Choosing N-representability conditions beyond P, Q and G: 8 electrons in 6 orbitals of ethyl formate

Ethyl formate (C₃H₆O₂, SMILES CCOC=O, with its heavy atoms numbered from the left). Bond lengths in Å: O3–C4 1.32; C4–O5 1.19. We keep 8 electrons in 6 delocalized RHF/6-31G orbitals, named by their main parts, and freeze the other 32. Filled in the mean field: 1 = σ(O3–C4) + sp(O3), 2 = σ(O3–C4) − sp(O3), 3 = p(O3) + π(C4–O5), 4 = p(O3) − π(C4–O5). Empty: 5 = π*(C4–O5), 6 = σ*(O3–C4).

H = Σ h_pq E_pq + ½ Σ (pq|rs)(E_pq E_rs − δ_qr E_ps), where E_pq = a_p†a_q + b_p†b_q, and a and b annihilate up and down electrons. Our bounds are for this finite model, defined by these rounded integrals, with h_pq = h_qp, (pq|rs) = (qp|rs) = (rs|pq) and all others zero. Repulsion integrals under 15 were replaced by their mean field. All energies are in millihartree.
h11 = −5149, h22 = −4445, h33 = −3808, h44 = −3339, h55 = −2917, h66 = −3525, h12 = 39, h16 = −555, h26 = −110, h34 = −734, h35 = 114, h45 = 483
(11|11) = 836, (11|22) = 665, (11|33) = 542, (11|44) = 442, (11|55) = 438, (11|66) = 693, (22|22) = 772, (22|33) = 497, (22|44) = 420, (22|55) = 362, (22|66) = 563, (33|33) = 478, (33|44) = 444, (33|55) = 438, (33|66) = 508, (44|44) = 484, (44|55) = 441, (44|66) = 436, (55|55) = 542, (55|66) = 495, (66|66) = 680
(12|12) = 104, (13|13) = 64, (14|14) = 35, (15|15) = 16, (16|16) = 143, (23|23) = 28, (24|24) = 23, (26|26) = 70, (34|34) = 183, (35|35) = 91, (36|36) = 23, (45|45) = 115, (56|56) = 32
(11|12) = 22, (11|16) = 137, (11|34) = 171, (11|45) = −115, (22|12) = −77, (22|16) = 112, (22|26) = 74, (22|34) = 193, (22|35) = −47, (22|45) = −115, (33|16) = 51, (33|34) = 71, (33|35) = −15, (33|45) = −45, (44|16) = 40, (44|35) = −61, (44|45) = 42, (55|12) = 52, (55|16) = −45, (55|26) = −57, (55|34) = −67, (55|35) = 46, (55|45) = 16, (66|12) = 66, (66|16) = 46, (66|26) = −25, (66|34) = 81, (66|35) = 32, (66|45) = −80
(12|16) = −35, (12|26) = −27, (12|34) = −41, (12|35) = 36, (13|14) = 44, (13|24) = −20, (13|25) = 21, (13|46) = 23, (13|56) = −29, (14|23) = −15, (14|24) = −16, (14|36) = 15, (14|46) = 16, (15|36) = −16, (16|26) = 62, (16|34) = 92, (16|35) = −61, (16|45) = −30, (23|24) = 22, (26|34) = 54, (26|35) = −44, (34|35) = −24, (34|45) = −115, (35|45) = −42

How cheaply can we bound the energy E of the lowest singlet to within 0.07? The variational 2-RDM (two-electron reduced density matrix) lower bound, or bootstrap, is a semidefinite program. Its unknowns are the one- and two-body moments (expectation values), and it minimizes ⟨H⟩ under conditions that the true state meets. The moments that it finds, the minimizer, need not be those of any state. They can be taken real, and averaged over spin rotations and the changes of orbitals' signs that leave H unchanged. We start with the sum rules ⟨N⟩ = 8, ⟨E_pq N⟩ = 8⟨E_pq⟩ and ⟨S²⟩ = 0, and with ⟨O†O⟩ ≥ 0 for every O that removes two electrons (the P condition), adds two (Q) or moves one (G). At each step we try further conditions, going on to larger ones, up to a limit, if none gains much. We shortlist them by their results, and from that list keep the cheapest that meets the target, or else the cheapest that gains at least three quarters as much as the best.

For orbital 1, say, α1 = a1†a1, β1 = b1†b1, α1′ = 1 − α1, n1 = E11, m1 = 2 − n1, S1 is its spin, and z1, s1 and d1 project on zero, single and double occupation. A configuration lists the number of electrons in each orbital. The upper bound comes from a trial state, here the lowest singlet eigenvector, at −19797.486. Its main configurations, with their weights rounded down, are 222200 95.8%, 222020 1.7%, 221120 0.52%, 220220 0.43%, 221210 0.31%, 211211 0.26%. Numbers are computed in floating point unless they are called proved. Proved bounds are rounded outwards. Unproved energies and gains can be off by 1 in their last digit, as we round them so that they add up. Working uses the printed numbers, an expectation value given without working uses the unrounded moments, and a 0 may be a small number rounded.

Step 1. P, Q and G give −19798.778, which leaves a gap of 1.292. We show a few of the moments, rounded, in units of 10⁻⁵. We mostly pick ones that differ a lot from the trial state's, or that a test below depends on.
moment | meaning | trial state | minimizer
z3 | orbital 3 empty | 458 | 590
z4 | orbital 4 empty | 1760 | 1834
m1n6 | holes in orbital 1 times electrons in σ*(O3–C4) | 1647 | 1829
m4n5 | holes in orbital 4 times electrons in π*(C4–O5) | 8216 | 8312
m4n6 | holes in orbital 4 times electrons in σ*(O3–C4) | 196 | 475
n5n6 | electrons in π*(C4–O5) times electrons in σ*(O3–C4) | 750 | 1206
E53² | a pair from orbital 3 to π*(C4–O5) | −13072 | −14562
Against the trial state, the minimizer changes the terms of H that move no electrons by +2.31. Among the others, it saves most on moving a pair from orbital 3 to π*(C4–O5) (−1.36), then a pair from orbital 1 to σ*(O3–C4) (−1.14).

To find the numbered tests, we scan thousands of simple inequalities at the minimizer, and pick a few that it breaks, favouring short ones with a large estimated gain.

(1) An odd number of electrons in orbitals 1, 2, 5 and 6 leaves a net spin. With Y = m1 + m2 + n5 − n6 − 1 and T = S1 + S2 + S5 + S6, Y + 2Tz is odd, so its square is at least 1, and averaging over rotations gives 3Y² + 4T² ≥ 3.
⟨Y²⟩ = ⟨1 − m1 − m2 − n5 + 3 n6 + 2 z1 + 2 z2 + 2 d5 + 2 d6 + 2 m1m2 + 2 m1n5 − 2 m1n6 + 2 m2n5 − 2 m2n6 − 2 n5n6⟩ = 100000 − 1059 − 733 − 6582 + 3(1849) + 2(287) + 2(147) + 2(2795) + 2(632) + 2(190) + 2(588) − 2(1829) + 2(419) − 2(1183) − 2(1206) = 98853
⟨T²⟩ = ⟨¾ s1 + ¾ s2 + ¾ s5 + ¾ s6 + 2 S1·S2 + 2 S1·S5 + 2 S1·S6 + 2 S2·S5 + 2 S2·S6 + 2 S5·S6⟩ = ¾(485) + ¾(439) + ¾(992) + ¾(584) + 2(−109) + 2(26) + 2(−212) + 2(0) + 2(−207) + 2(−125) = 621
⟨3Y² + 4T² − 3⟩ = 3(98853) + 4(621) − 300000 = −957, which is impossible. The trial state gives 437. Mixing in 957/1394 ≈ 69% of the trial state would repair it, so alone it can close at most that much of the gap.

Erdahl's T2 condition is ⟨O†O + OO†⟩ ≥ 0 for any sum O of products of a creator followed by two annihilators. The three-body terms cancel.
(2) This tests the amplitude for moving two electrons from orbital 1 and π*(C4–O5) to orbital 3 and σ*(O3–C4) with the T2 operators u = b3†a3a5, v = b4†a4a5 and w = b1†a3a6, writing (u,v) for ⟨u†v + vu†⟩.
(u,u) = ⟨α3β3′α5 + α3′β3α5′⟩ = ⟨½ m3 − z3 + ⅔ S3·S5⟩ = ½(2424) − 590 + ⅔(−564) = 246
(v,v) = ⟨α4β4′α5 + α4′β4α5′⟩ = ⟨½ m4 − z4 + ⅔ S4·S5⟩ = ½(4215) − 1834 + ⅔(−80) ≈ 220
(w,w) = ⟨β1′α3α6 + β1α3′α6′⟩ = ⟨½ m3 − ¼ m1m3 + ¼ m1n6 − ¼ m3n6 + ⅓ S1·S3 + ⅓ S1·S6 + ⅓ S3·S6⟩ = ½(2424) − ¼(362) + ¼(1829) − ¼(832) + ⅓(−100) + ⅓(−212) + ⅓(104) ≈ 1301
(u,v) = ⟨−a3†b4†b3a4⟩ = ⟨⅔ S3·S4⟩ = ⅔(−361) ≈ −241
(u,w) = ⟨−a6†b3†b1a5⟩ = ⟨−⅓ E31E65 − ⅙ E61E35⟩ = −⅓(1174) − ⅙(−1122) ≈ −204
(v,w) = 0
For O = 7u + 7v + w, (O,O) = 49(246) + 49(220) + 1301 + 98(−241) + 14(−204) + 14(0) = −2339, which is impossible. The trial state gives 490.

T1 is like T2, but for products of three annihilators.
(3) This tests the amplitude for moving a pair from orbital 3 to π*(C4–O5) with the T1 operators u = a4a5b5, v = a3a5b5 and w = a3b3a4.
(u,u) = ⟨α4α5β5 + α4′α5′β5′⟩ = ⟨½ m4 + d5 − ½ m4n5⟩ = ½(4215) + 2795 − ½(8312) = 746.5
(v,v) = ⟨α3α5β5 + α3′α5′β5′⟩ = ⟨½ m3 + d5 − ½ m3n5⟩ = ½(2424) + 2795 − ½(4058) = 1978
(w,w) = ⟨α3β3α4 + α3′β3′α4′⟩ = ⟨1 − m3 − ½ m4 + z3 + ½ m3m4⟩ = 100000 − 2424 − ½(4215) + 590 + ½(606) = 96361.5
(u,v) = ⟨−a4†a3 + a4†a3α5 + a4†a3β5⟩ = ⟨−½ E43 + ½ E43n5⟩ = −½(1912) + ½(3941) = 1014.5
(u,w) = ⟨a5†b5†b3a3⟩ = ⟨½ E53²⟩ = ½(−14562) = −7281
(v,w) = ⟨−a5†b5†b3a4⟩ = ⟨−½ E53E54⟩ = −½(9632) = −4816
For O = 18u − 7v + w, (O,O) = 324(746.5) + 49(1978) + 96361.5 − 252(1014.5) + 36(−7281) − 14(−4816) = −15196.5, which is impossible. The trial state gives 10371.

Braces limit O to some orbitals. Three sets in braces give the orbitals for each of O's three factors. Doublet or quartet limits O to that spin.
A condition's cost is its number of Lagrange multipliers: one for an equation or inequality, and r(r + 1)/2 for each spin block with r rows, which makes 2034 for P, Q and G. Its least eigenvalue is that of its matrix at the current minimizer, in the moments' units, with a row for each distinct product of operators. Its gain is the rise in the bound when we add it and solve again.
To search for good orbitals for a type of condition, we estimate the gains of many choices, solve with up to three of the most promising, and list the best. Other candidates may just take the orbitals of a numbered test. In all we solve with 18 conditions, and list 10.
condition | cost | least eigenvalue | gain
(1) alone | 1 | – | 0.029
(3) with any coefficients | 6 | −42 | 0.027
(2) with any coefficients | 6 | −24 | 0.059
T1 on {3,4,5} | 37 | −74 | 0.079
quartet T2 on {3,4,5} | 45 | −46 | 0.124
(3) for every choice of orbitals | 120 | – | 0.026
T1 on {4}{2,3,5,6}{2,3,4,5,6} | 231 | −70 | 0.053
T2 on {3,4,5}†{3,5}{4,5} | 276 | −46 | 0.124
quartet T2 on {1,3,4,5} | 300 | −53 | 0.157
T2 on {1,3,4}†{3,4}{5,6} | 378 | −35 | 0.089
We keep quartet T2 on {3,4,5}, and the gap falls to 1.168.

Step 2. The unit is now 10⁻⁴.
moment | meaning | trial state | minimizer
z3 | orbital 3 empty | 46 | 55
m3n5 | holes in orbital 3 times electrons in π*(C4–O5) | 369 | 400
n5n6 | electrons in π*(C4–O5) times electrons in σ*(O3–C4) | 75 | 111
E53² | a pair from orbital 3 to π*(C4–O5) | −1307 | −1424
E61² | a pair from orbital 1 to σ*(O3–C4) | −971 | −1043

We can ask that a few orbitals have a positive reduced density matrix, with only the electron numbers and spins that the other orbitals can complete. Its higher moments are new unknowns, shared with any other condition on those orbitals. A density matrix has a row for each allowed state. Higher moments are chosen to make the least eigenvalue as large as possible, even where kept conditions share them.
We solve with 25 conditions, and list 10.
condition | cost | least eigenvalue | gain
quartet T2 on {1,2,6} | 45 | −0.50 | 0.005
density matrix of {3,4,5} | 91 | −0.23 | 0.042
T2 on {1,6}†{3,5}{4,5} | 126 | −4.8 | 0.142
T1 on {1,2,3,6} | 220 | −2.8 | 0.038
density matrices of all pairs | 225 | 0 | 0.000
quartet T2 on {1,3,4,5}†{3,5,6}{4,5,6} | 300 | −3.0 | 0.100
T2 on {3,4,5}†{1,2,6}{1,2,6} | 423 | −7.1 | 0.170
density matrix of {1,2,3,6} | 507 | −0.25 | 0.256
quartet T2 on {1,2,3,4,5,6}†{1,5,6}{2,5,6} | 666 | −4.3 | 0.229
T1 on {1,2,3,5,6} | 875 | −3.5 | 0.081
We keep the density matrix of {1,2,3,6}, and the gap falls to 0.912.

Step 3. The unit is now 10⁻⁵.
moment | meaning | trial state | minimizer
z1 | orbital 1 empty | 245 | 279
m4n6 | holes in orbital 4 times electrons in σ*(O3–C4) | 196 | 346
n5n6 | electrons in π*(C4–O5) times electrons in σ*(O3–C4) | 750 | 1005
E53² | a pair from orbital 3 to π*(C4–O5) | −13072 | −14018
E31E65 | electrons from orbital 1 to orbital 3 and from π*(C4–O5) to σ*(O3–C4) | 908 | 1105

(4) This tests the amplitude for moving an electron from orbital 1 to orbital 2 with the T2 operators u = b1†a1a6, v = b1†a2a6, w = b3†a1a5 and x = b3†a2a5.
(u,u) = ⟨α1β1′α6 + α1′β1α6′⟩ = ⟨½ m1 − z1 + ⅔ S1·S6⟩ = 99
(v,v) = ⟨β1′α2α6 + β1α2′α6′⟩ = ⟨½ m2 − ¼ m1m2 + ¼ m1n6 − ¼ m2n6 + ⅓ S1·S2 + ⅓ S1·S6 + ⅓ S2·S6⟩ = 289
(w,w) = ⟨α1β3′α5 + α1′β3α5′⟩ = ⟨½ m1 − ¼ m1m3 − ¼ m1n5 + ¼ m3n5 + ⅓ S1·S3 + ⅓ S1·S5 + ⅓ S3·S5⟩ = 1079
(x,x) = ⟨α2β3′α5 + α2′β3α5′⟩ = ⟨½ m2 − ¼ m2m3 − ¼ m2n5 + ¼ m3n5 + ⅓ S2·S3 + ⅓ S2·S5 + ⅓ S3·S5⟩ = 995
(u,v) = ⟨−a2†a1 + a2†a1β1′ + a2†a1α6⟩ = ⟨−½ E21 + ½ E21m1 + ⅙ E21n6 − ⅙ E61E26⟩ = −146
(u,w) = ⟨−a6†b3†b1a5⟩ = ⟨−⅓ E31E65 − ⅙ E61E35⟩ = −184
(u,x) = 0
(v,w) = 0
(v,x) = ⟨−a6†b3†b1a5⟩ = ⟨−⅓ E31E65 − ⅙ E61E35⟩ = −184
(w,x) = ⟨−a2†a1 + a2†a1β3′ + a2†a1α5⟩ = ⟨−½ E21 + ⅓ E21m3 + ⅙ E21n5 − ⅙ E23E31 − ⅙ E51E25⟩ = 221
For O = 13u + 7v + 2w + x, (O,O) = 169(99) + 49(289) + 4(1079) + 995 + 182(−146) + 52(−184) + 26(0) + 28(0) + 14(−184) + 4(221) = −1629, which is impossible. The trial state gives 1828.

We solve with 17 conditions, and list 7.
condition | cost | least eigenvalue | gain
T2 on {1,3}†{1,2}{5,6} | 172 | −7.5 | 0.020
T1 on {1,2,3,4} | 220 | 96068 | 0.000
quartet T2 on {1,3,4,5} | 300 | −9.4 | 0.036
T2 on {1,2,6}†{3,4,5}{3,4,5} | 423 | −53 | 0.215
quartet T2 on {1,2,3,4,5,6}†{1,5,6}{2,5,6} | 666 | −30 | 0.119
quartet T2 on {3,4,5,6}†{1,4,5,6}{3,4,5,6} | 820 | −33 | 0.147
T1 on {1,2,6}{3,4,5}{3,4,5,6} | 1023 | −53 | 0.167
We keep T2 on {1,2,6}†{3,4,5}{3,4,5}, and the gap falls to 0.697.

Step 4. The unit is now 10⁻⁴.
moment | meaning | trial state | minimizer
n6 | electrons in σ*(O3–C4) | 172 | 180
m4n6 | holes in orbital 4 times electrons in σ*(O3–C4) | 20 | 29
n5n6 | electrons in π*(C4–O5) times electrons in σ*(O3–C4) | 75 | 94
E53² | a pair from orbital 3 to π*(C4–O5) | −1307 | −1349
E61² | a pair from orbital 1 to σ*(O3–C4) | −971 | −1002
Against the trial state, the minimizer changes the terms of H that move no electrons by +1.58. Among the others, it saves most on moving a pair from orbital 1 to σ*(O3–C4) (−0.45), then a pair from orbital 3 to π*(C4–O5) (−0.38), then a pair from orbital 4 to π*(C4–O5) (−0.26).

We solve with 27 conditions, and list 12.
condition | cost | least eigenvalue | gain
T1 on {1,2,3,4} | 220 | 9606 | 0.000
quartet T2 on {1,3,4,5} | 300 | −0.49 | 0.013
density matrix of {3,4,5,6} | 507 | −0.14 | 0.173
quartet T2 on {3,4,5,6}†{1,4,5,6}{3,4,5,6} | 820 | −1.6 | 0.063
T2 on {3,4,5}†{3,5}{1,2,6} | 837 | −1.7 | 0.037
T1 on {1,3,4,5,6} | 875 | −1.2 | 0.009
density matrices of {1,3,4,5} and {3,4,5,6} | 1014 | −0.15 | 0.196
T1 on {1,2,6}{3,4,5}{3,4,5,6} | 1023 | −1.4 | 0.039
quartet T2 on {1,3,4,5,6} | 1275 | −2.1 | 0.114
T2 on {1,2,3,4,5}†{5,6}{3,4,5} | 1865 | −0.37 | 0.012
all of T1 | 2695 | −4.1 | 0.170
T2 on {1,2,3,4,5}†{3,5,6}{1,3,4,5} | 6085 | −4.1 | 0.179
We keep the density matrix of {3,4,5,6}, and the gap falls to 0.524.

Step 5.
moment | meaning | trial state | minimizer
n5 | electrons in π*(C4–O5) | 643 | 653
n6 | electrons in σ*(O3–C4) | 172 | 179
n5n6 | electrons in π*(C4–O5) times electrons in σ*(O3–C4) | 75 | 85
E53² | a pair from orbital 3 to π*(C4–O5) | −1307 | −1335
E61² | a pair from orbital 1 to σ*(O3–C4) | −971 | −995

T2′ extends T2 by letting each of its two squares add its own single annihilators, on any of the same orbitals, to O.
We solve with 12 conditions, and list 7.
condition | cost | least eigenvalue | gain
density matrices of all pairs | 225 | 0.01 | 0.000
density matrices of {1,2,4}, {1,2,5}, {1,3,4} and {1,3,5} | 364 | 0 | 0.000
density matrix of {1,2,3,4} | 507 | −0.01 | 0.009
T1 on {1,2,4,5,6} | 875 | −0.64 | 0.004
T2 on {3,4,5}†{1,2,6}{3,4,5} | 1863 | −1.8 | 0.078
all of T1 | 2695 | −3.6 | 0.067
T2′ on {1,2,3,4,5,6}†{3,4,5}{1,4,5,6} | 10263 | −5.3 | 0.198
We keep T2′ on {1,2,3,4,5,6}†{3,4,5}{1,4,5,6}, and the gap falls to 0.326.

Step 6.
moment | meaning | trial state | minimizer
m2 | holes in orbital 2 | 69 | 71
n5 | electrons in π*(C4–O5) | 643 | 649
n6 | electrons in σ*(O3–C4) | 172 | 177
E61² | a pair from orbital 1 to σ*(O3–C4) | −971 | −985
E62E53 | electrons from orbital 2 to σ*(O3–C4) and from orbital 3 to π*(C4–O5) | 1003 | 1021

We solve with 5 conditions, and list 4.
condition | cost | least eigenvalue | gain
density matrix of {1,2,3,4} | 507 | −0.01 | 0.008
T2 on {3,4,5}†{1,2,6}{3,4,5} | 1863 | −0.05 | 0.000
all of T1 | 2695 | −1.0 | 0.014
quartet T2 | 4095 | −0.96 | 0.064
The last addition has cut the gain of T2 on {3,4,5}†{1,2,6}{3,4,5} from 0.078 to 0.000. We keep quartet T2, and the gap falls to 0.262.

In one more step we solve with 2 conditions, but the one that we would keep narrows the gap by only 3%. We stop without it.

These six additions cost 15840, and fall short of the target. Leaving out each addition in turn would lose 0.000, 0.004, 0.000, 0.003, 0.025 and 0.064. For comparison, P, Q and G would leave 0.664 with all of T1 at a cost of 2695, or 0.035 with all of T2′ at a cost of 30201.

For the conditions that we kept, the Lagrange multipliers write H as a constant plus terms with nonnegative expectation values (a sum-of-squares certificate, too long to print). Rounding them and the trial state, checking in exact arithmetic and rounding the result outwards proves −19797.749 ≤ E ≤ −19797.486.
Evaluating the certificate in the trial state shows where the remaining gap is, rounded so as to add up: 0.006 in P, 0.011 in Q, 0.155 in G, 0.007 in the density matrix of {1,2,3,6}, 0.003 in the density matrix of {3,4,5,6}, 0.025 in T2′ on {1,2,3,4,5,6}†{3,4,5}{1,4,5,6} and 0.055 in quartet T2. The other conditions have under 0.001 each.